Stark shift of pyridine-4-thiol at 50 kV/cm

Treat pyridine-4-thiol (SMILES Sc1ccncc1), with the dihedral C–C–S–H near 0°, as a rigid rotor with principal axes a, b and c, ignoring nuclear spin and any torsion or inversion (whose tunnelling can average away a component of a real dipole). Its calculated dipole (B3LYP/def2-SVPD) is 1.79 D along the a axis and 0.77 D along the b axis. With no angular momentum about the field, a state is a function of the field's direction n = (x, y, z) in the frame (a, b, c). In GHz, with its rounded rotational constants, a coupling of 0.5034 per D·kV/cm and L = −i n×∇ on the unit sphere,

H = 5.91 L_x² + 1.56 L_y² + 1.23 L_z² − 45.1x − 19.4y.

Bound its lowest eigenvalue E, and how well 50 kV/cm orients the dipole. All claims are about this model, not about experiment.

Bounds, including derived ones and any figure marked "at least", are rounded outwards (lower ones down, upper ones up), and the field term's minimum is rounded down. Gaps and percentages come from the printed bounds.

The field term alone gives E ≥ −49.0956. To use the kinetic energy, take Barta's bound E ≥ min Hψ/ψ with ψ = exp(k·n). The linear part of this local energy is (2.79k_x − 45.1)x + (7.14k_y − 19.4)y, when k_z = 0, and the rest is −5.91(n×k)_x² − 1.56(n×k)_y² − 1.23(n×k)_z². Cancelling the linear part, with k ≈ (16.2, 2.72, 0), proves E ≥ −452, worse than before. The better choice k = (3.2, 1, 0) has

Hψ/ψ ≈ −36.172x − 12.26y − 1.23x² + 7.872xy − 12.595y² − 21.884z².

Add 21.89(x² + y² + z² − 1), which is zero, and complete the squares:

20.66(x + 0.1905y − 0.8754)² + 8.545(y − 0.3141)² + 0.0056z² − 38.566.

Done in exact fractions, this gives E ≥ −38.57.

From above, k = (3.7, 1.2, 0) has |⟨n⟩| = coth 2|k| − 1/(2|k|) = 0.8714567, with |k| = 3.889730, and energy (0.8714567/3.889730)(1.395·3.7² + 3.57·1.2² − 45.1·3.7 − 19.4·1.2). Hence E ≤ −37.170.

For a convergent ladder, keep the spherical harmonics up to J, and within the rest replace the field term by its minimum, about −49.0956. That lowers H and leaves only shell J + 1 coupled; higher shells lie above 1.23(J + 2)(J + 3) − 49.0956. At J = 0 the coupled levels solve E = −45.1²/[3(−46.31 − E)] − 19.4²/[3(−41.96 − E)], the rest of shell 1 lies at −41.63, and the bound is the least of all these.

J | lower | Ritz (upper) | gap/|E| | time
0 | −60 | 0 | 161% | 4 ms
1 | −55 | −26 | 78% | 4 ms
2 | −48 | −34 | 38% | 5 ms
3 | −39.7 | −36.6 | 8.3% | 6 ms
4 | −37.37 | −37.14 | 0.62% | 7 ms
5 | −37.226 | −37.212 | 0.038% | 7 ms
6 | −37.21924 | −37.21859 | 0.0017% | 10 ms
7 | −37.218980 | −37.218957 | 6.2×10⁻⁵% | 10 ms
8 | −37.218972 | −37.218971 | 2.7×10⁻⁶% | 20 ms

So the exponentials miss E by 3.6% from below and 0.13% from above, and the ladder passes them at J = 4 and J = 5. Second-order perturbation theory, −(45.1²/2.79 + 19.4²/7.14)/3 = −261, is too low by at least 220. Harmonic libration about the field, with quanta 10.99 and 14.83, gives half their sum less 49.0956, or −36.19, too high by at least 1.0. Taken alone, the dipole along a gives [−34.599, −34.598] and the dipole along b gives [−9.7266, −9.7265]; their sum is too low by at least 7.1.

E is concave in the field, and its slope against the relative field is −√(45.1² + 19.4²)⟨cos⟩, for the angle between dipole and field. At 49.5 and 50.5 kV/cm it is at least −36.79269 and −37.64559, against at most −37.21897 midway. So (−36.79269 + 37.21897)/0.01 ≤ √(45.1² + 19.4²)⟨cos⟩ ≤ (−37.21897 + 37.64559)/0.01, and for pyridine-4-thiol ⟨cos⟩ lies in [0.86826, 0.86896]. The last Ritz state has ⟨n⟩ = (0.831, 0.267, 0), uncertified, for a dipole along (0.919, 0.395, 0). The next eigenvalue of this H, 2.79 above E without a field, lies in [−23.44766, −23.44762] by the last row's matrices, which is 13.7713 to 13.7714 above it.

Gaps and ratios use the printed bounds unless stated. Intermediate decimals and uncertified values are each rounded from full precision. The comparisons with E use the table's best bounds, which are tighter than the worked exponentials'.